Sums of squares for a spin-½ chain of period two with YYX, ZIX and X terms

Each cell n ∈ ℤ has two spins ½, with Pauli matrices (Xₙ, Yₙ, Zₙ) and (X′ₙ, Y′ₙ, Z′ₙ), and

H = Σₙ [Y′ₙYₙ₊₁X′ₙ₊₁ + ZₙXₙ₊₁ − X′ₙ].

Bound the ground-state energy per cell, e, by writing H as a constant plus squares.

Bounds are rounded outwards (lower ones down, upper ones up), but values after ≈ are rounded to the nearest. Gaps come from the printed numbers.

Term by term, e ≥ −3. Anticommuting terms do better, with a term shared among its translates where that helps: (Y′₁Y₂X′₂ − X′₁)² = 2 and (0.5Z₁X₂ + 0.5Z₂X₃)² = 0.5, so e ≥ −√2 − √0.5 ≥ −2.122.

A square A†A has a nonnegative mean, and a Pauli string's lies in [−1, 1]. Write ≃ for equality once summed over translates.
A = 8 − 7X′₁ + 4Y′₁Y₂X′₂ has A†A = 129 − 112X′₁ + 64Y′₁Y₂X′₂.
B = 12 + 7Z₁X₂ + 7Z₂X₃ + 6Y′₁Y₂X′₂ has B†B = 278 + 168Z₁X₂ + 168Z₂X₃ + 144Y′₁Y₂X′₂ ≃ 278 + 336Z₁X₂ + 144Y′₁Y₂X′₂.
The summand of H is then ≃ (1/112) A†A + (1/336) B†B − 95/48, so e ≥ −95/48 ≈ −1.9792.

Matrix-product states of bond dimension χ give e ≤ −1.817 (χ = 2), −1.842 (χ = 4) and −1.845 (χ = 8 to 32). From its unrounded means, the best has ⟨A†A⟩ = 2.9 and ⟨B†B⟩ = 36.3. With their weights these contribute 0.026 + 0.108 = 0.134, which up to rounding is its excess over −95/48. The best product state found has −1.500, which puts the correlation energy at about 0.345. Gaps to −1.845 below are fractions of that.

A semidefinite program finds the best squares built from all strings, of limited length, in a window of sites (ordered 1, 1′, 2, …), with leftover terms of H bounded by their size:

most factors | most sites spanned | window | strings | e ≥ | gap | time
1 | 1 | 4 | 13 | −3 | 335% | 0.01 s
1 | 1 | 12 | 37 | −3 | 335% | 0.01 s
2 | 2 | 4 | 40 | −2.237 | 114% | 0.02 s
2 | 2 | 10 | 112 | −2.070 | 65% | 0.03 s
2 | 3 | 6 | 100 | −1.950 | 30% | 0.03 s
3 | 3 | 4 | 112 | −2.237 | 114% | 0.02 s
3 | 3 | 6 | 208 | −1.927 | 24% | 0.06 s
2 | 3 | 10 | 184 | −1.934 | 26% | 0.04 s
3 | 3 | 8 | 304 | −1.896 | 15% | 0.1 s
3 | 3 | 12 | 496 | −1.895 | 14% | 0.2 s
3 | 4 | 6 | 397 | −1.925 | 23% | 0.1 s
4 | 4 | 6 | 640 | −1.925 | 23% | 0.2 s
4 | 4 | 8 | 1024 | −1.894 | 14% | 1 s

So −1.894 ≤ e ≤ −1.845. The lower bound comes from the row (4, 4, 8), by a separate certificate that is not printed.

uncertified mean | best row's optimum | trial state
Y′ₙYₙ₊₁X′ₙ₊₁ | −0.338 | −0.368
ZₙXₙ₊₁ | −0.618 | −0.562
X′ₙ | 0.937 | 0.916